Li₃H⁹⁺ as an irregular cluster: a lower bound from the local energy, built term by term

An electron moves around these fixed nuclei, with positions (x, y, z) in bohr:
  1: charge 1 at (−0.02, 0.22, −0.22)
  2: charge 3 at (−0.97, 0.06, 0.01)
  3: charge 3 at (0.37, −0.47, −0.04)
  4: charge 3 at (0.59, 0.39, 0.05)
E is the ground-state energy. In atomic units, without the constant repulsion between the nuclei, H = −∇²/2 + V, where V is the sum over the nuclei of −(charge)/(distance from the nucleus). Write Δ for ∇².
A variational calculation with many Gaussians gives E ≈ −12.293 (computed). The task is to prove a lower bound without a basis set.

Terms that are alike share a coefficient, and are written as sums:
  Σ_A is over nucleus 1
  Σ_B is over nucleus 2
  Σ_C is over nucleus 3
  Σ_D is over nucleus 4
  Σ_L is over the pair (1, 3), 0.81 apart
  Σ_M is over the pair (3, 4), 0.89 apart
  Σ_N is over the pair (1, 2), 0.99 apart
Inside a sum, a is the electron's distance from the first nucleus and b from the second. So |∇a| = 1 and Δa = 2/a, and c = ∇a·∇b is the cosine of the angle between the directions to the two nuclei. Also r² = x² + y² + z².

The local energy of φ = exp(−S) is
  W = Hφ/φ = V + ΔS/2 − |∇S|²/2.
For any state ψ, integration by parts gives ⟨ψ|H − W|ψ⟩ = ∫|∇ψ − ψ∇φ/φ|²/2 ≥ 0, so E ≥ inf W (Barta's inequality). Here S must be finite inside the region. It may have cusps, but no kink across a surface, which would add a delta function to W. W is concave in the coefficients of S, so optimizing them is a convex problem with one constraint for each configuration, and only a few constraints are active. Adding a multiple of f to S changes W at the rate Δf/2 − ∇S·∇f. It can raise the best bound by at most its coefficient times the sum of these rates, weighted by the active constraints' Lagrange multipliers. Limits are for ε → 0⁺. Where W diverges, the constraint is that its leading coefficient is not negative, and the rates are those of that coefficient. The rates use the printed coefficients. Multipliers and optimized values are only computed. The multipliers add up to 1, apart from those where W diverges, and negligible ones are left out. “Proved” means that W ≥ the bound was verified for all configurations by interval arithmetic on boxes, with 1/r as a coordinate far away, and with each pole bounded through its coefficient. Proved bounds are rounded down, and the gaps and their percentages come from the bounds and E as printed.

Start with S = α Σ_A(a) + β Σ_B(a) + γ Σ_C(a) + δ Σ_D(a), a product of orbitals on all the nuclei. W's poles at the nuclei must not be negative, so α ≥ 1, β ≥ 3, γ ≥ 3 and δ ≥ 3. But far away all the ∇a are parallel, so |∇S|² tends to at least 100, and the best bound is only −50. S needs each cusp only near its own nucleus.

Each new term comes from a scan of simple ones, with additive constants sized from the variational calculation. Every candidate in turn is added, with all the coefficients roughly optimized, and one is picked by how close its bound comes to the computed E, with a penalty for a long formula. The other candidates shown are sampled afterwards, favouring those that gain, but leaving out any that beat it or nearly tie. Pairs of the candidates shown are tried too, though some may be skipped. A pair is kept only if it looks clearly better than those tried that include the term picked and have no tiny coefficient. The search also tries dropping a term that it added earlier. These tries are reported only when they are adopted.

Round 1. About 450 candidates are tried for a term ηf, including these:
  f = Σ_D(a²/(1 + a)), Δf = Σ_D(6/(1 + a) − 6a/(1 + a)² + 2a²/(1 + a)³).
  f = z/√(0.05 + r²), Δf = 3r²z/((0.05 + r²)²√(0.05 + r²)) − 5z/((0.05 + r²)√(0.05 + r²)).
  f = Σ_M(a/(1 + b)), Δf = Σ_M(2/(a(1 + b)) − 2a/(b(1 + b)²) − 2c/(1 + b)² + 2a/(1 + b)³).
  f = ln(0.2 Σ_A(exp(−2.5a)) + Σ_B(exp(−2.5a)) + Σ_C(exp(−2.5a)) + Σ_D(exp(−2.5a))).
  f = Σ_M(b/(1 + a)), Δf = Σ_M(2/(b(1 + a)) − 2b/(a(1 + a)²) − 2c/(1 + a)² + 2b/(1 + a)³).
  f = Σ_L((a − b)²), Δf = Σ_L(12 − 4a/b − 4b/a − 4c).
With all the coefficients optimized again:
  f | best η | bound
  Σ_D(a²/(1 + a)) | −0.83 | −42.4
  z/√(0.05 + r²) | no gain (meaning under about 1% of what is left to gain)
  Σ_M(a/(1 + b)) | −7.1 | −33.2
  ln(0.2 Σ_A(exp(−2.5a)) + Σ_B(exp(−2.5a)) + Σ_C(exp(−2.5a)) + Σ_D(exp(−2.5a))) | −1.3 | −12.8
  Σ_M(b/(1 + a)) | −6.9 | −33.5
  Σ_L((a − b)²) | −1.5 | −20.5
Keep ln(0.2 Σ_A(exp(−2.5a)) + Σ_B(exp(−2.5a)) + Σ_C(exp(−2.5a)) + Σ_D(exp(−2.5a))), so that S = α Σ_A(a) + β Σ_B(a) + γ Σ_C(a) + δ Σ_D(a) + η ln(0.2 Σ_A(exp(−2.5a)) + Σ_B(exp(−2.5a)) + Σ_C(exp(−2.5a)) + Σ_D(exp(−2.5a))).
With η = −1.27, δ = 0.36, γ = 0.36, β = 0.16 and α = 0.18, E ≥ −12.87 is proved, which leaves a gap of 0.58 to the computed E.
At the optimum, the active constraints are:
  (1) (0.11, 0.05, 0.19), 0.46 from nucleus 1: multiplier 0.44
  (2) (0.3, 0.07, −0.43), 0.41 from nucleus 1: multiplier 0.25
  (3) (0.44, −0.63, −0.04), 0.17 from nucleus 3: multiplier 0.16
  (4) (0.72, 0.49, 0.08), 0.17 from nucleus 4: multiplier 0.15

Round 2. About 440 candidates are tried for a term ζf, including these:
  f = √(0.5 + r²), Δf = 3/√(0.5 + r²) − r²/((0.5 + r²)√(0.5 + r²)).
  f = Σ_C(ln(0.5 + a²)), Δf = Σ_C(6/(0.5 + a²) − 4a²/(0.5 + a²)²).
  f = Σ_M(ln(a + b)), Δf = Σ_M(2/(a(a + b)) + 2/(b(a + b)) − 2(1 + c)/(a + b)²).
  f = Σ_M(1/(a + b)), Δf = Σ_M(−2/(a(a + b)²) − 2/(b(a + b)²) + 4(1 + c)/(a + b)³).
With all the coefficients optimized again:
  f | rates at (1), (2), (3), (4) | weighted sum | best ζ | bound
  √(0.5 + r²) | 1.7, 0.23, −1.7, −2.1 | 0.22 | 0.65 | −12.75
  Σ_C(ln(0.5 + a²)) | 0.66, −0.22, 2.8, −3.7 | 0.13 | no gain
  Σ_M(ln(a + b)) | 0.0087, −0.99, −2.0, −1.9 | −0.85 | −0.19 | −12.71
  Σ_M(1/(a + b)) | 0.50, 1.2, 2.7, 2.6 | 1.3 | 0.10 | −12.73
Keep Σ_M(ln(a + b)), so that S = α Σ_A(a) + β Σ_B(a) + γ Σ_C(a) + δ Σ_D(a) + η ln(0.2 Σ_A(exp(−2.5a)) + Σ_B(exp(−2.5a)) + Σ_C(exp(−2.5a)) + Σ_D(exp(−2.5a))) + ζ Σ_M(ln(a + b)).
With ζ = −0.2, η = −1.25, δ = 0.535, γ = 0.533, β = 0.14 and α = 0.2, E ≥ −12.73 is proved, which leaves a gap of 0.44.
At the optimum, the active constraints are:
  (1) (0.2, 0.11, −0.59), 0.44 from nucleus 1: multiplier 0.5696
  (2) (0.13, 0.04, 0.21), 0.49 from nucleus 1: multiplier 0.25
  (3) (0.43, −0.58, −0.03), 0.13 from nucleus 3: multiplier 0.1
  (4) (0.43, −0.02, 0.01), 0.44 from nucleus 4: multiplier 0.08
  (5) (0.63, 0.41, 0.06), 0.046 from nucleus 4: multiplier 0.0004
  (6) (0.59 + ε, 0.39, 0.05), on nucleus 4: εW → δ − 2.15η + 1.12ζ − 3 (to three digits), multiplier 0.67

Round 3. About 440 candidates are tried for a term κf, including these:
  f = Σ_N(ln(a² + b²)), Δf = Σ_N(12/(a² + b²) − 4a²/(a² + b²)² − 4b²/(a² + b²)² − 8abc/(a² + b²)²).
  f = ln(Σ_A(exp(−1.5a)) + Σ_B(exp(−1.5a)) + Σ_C(exp(−1.5a)) + 2 Σ_D(exp(−1.5a))).
  f = Σ_L((a − b)²).
  f = ln(0.1 Σ_A(exp(−4a)) + Σ_B(exp(−4a)) + Σ_C(exp(−4a)) + Σ_D(exp(−4a))).
With all the coefficients optimized again:
  f | rates at (1), (2), (3), (4), (5), (6) | weighted sum | best κ | bound
  Σ_N(ln(a² + b²)) | −1.1, 2.9, −4.3, 0.86, −4.6, 0 | −0.26 | −0.042 | −12.70
  ln(Σ_A(exp(−1.5a)) + Σ_B(exp(−1.5a)) + Σ_C(exp(−1.5a)) + 2 Σ_D(exp(−1.5a))) | 1.65, −0.234, −1.08, −1.97, −18.8, −1.11 | −0.14 | −0.61 | −12.66
  Σ_L((a − b)²) | 0.633, 1.96, −11.1, 2.38, 1.12, 0 | −0.069 | no gain
  ln(0.1 Σ_A(exp(−4a)) + Σ_B(exp(−4a)) + Σ_C(exp(−4a)) + Σ_D(exp(−4a))) | 7.3, 3.4, −15, −0.89, −69, −3.9 | 0.80 | 0.18 | −12.58
Keep ln(0.1 Σ_A(exp(−4a)) + Σ_B(exp(−4a)) + Σ_C(exp(−4a)) + Σ_D(exp(−4a))), so that S = α Σ_A(a) + β Σ_B(a) + γ Σ_C(a) + δ Σ_D(a) + η ln(0.2 Σ_A(exp(−2.5a)) + Σ_B(exp(−2.5a)) + Σ_C(exp(−2.5a)) + Σ_D(exp(−2.5a))) + ζ Σ_M(ln(a + b)) + κ ln(0.1 Σ_A(exp(−4a)) + Σ_B(exp(−4a)) + Σ_C(exp(−4a)) + Σ_D(exp(−4a))).
With κ = 0.18, ζ = −0.22, η = −1.605, δ = 0.49, γ = 0.49, β = 0.12 and α = 0.14, E ≥ −12.59 is proved, which leaves a gap of 0.30.

So far, S = 0.14 Σ_A(a) + 0.12 Σ_B(a) + 0.49 Σ_C(a) + 0.49 Σ_D(a) − 1.605 ln(0.2 Σ_A(exp(−2.5a)) + Σ_B(exp(−2.5a)) + Σ_C(exp(−2.5a)) + Σ_D(exp(−2.5a))) − 0.22 Σ_M(ln(a + b)) + 0.18 ln(0.1 Σ_A(exp(−4a)) + Σ_B(exp(−4a)) + Σ_C(exp(−4a)) + Σ_D(exp(−4a)))
gives E ≥ −12.59. The gap is 2.4% of the binding energy, −E.

The search went further. Those steps are left out, as each gained little or was not proved, but they did lead to a better bound. The best one proved is E ≥ −12.56, which leaves a gap of 0.27, and comes from
  S = 0.127 Σ_A(a) + 0.08 Σ_B(a) + 0.5 Σ_C(a) + 0.51 Σ_D(a) − 1.58 ln(0.2 Σ_A(exp(−2.5a)) + Σ_B(exp(−2.5a)) + Σ_C(exp(−2.5a)) + Σ_D(exp(−2.5a))) − 0.2 Σ_M(ln(a + b)) + 0.17 ln(0.1 Σ_A(exp(−4a)) + Σ_B(exp(−4a)) + Σ_C(exp(−4a)) + Σ_D(exp(−4a))) + 0.07x²/(0.5 + r²).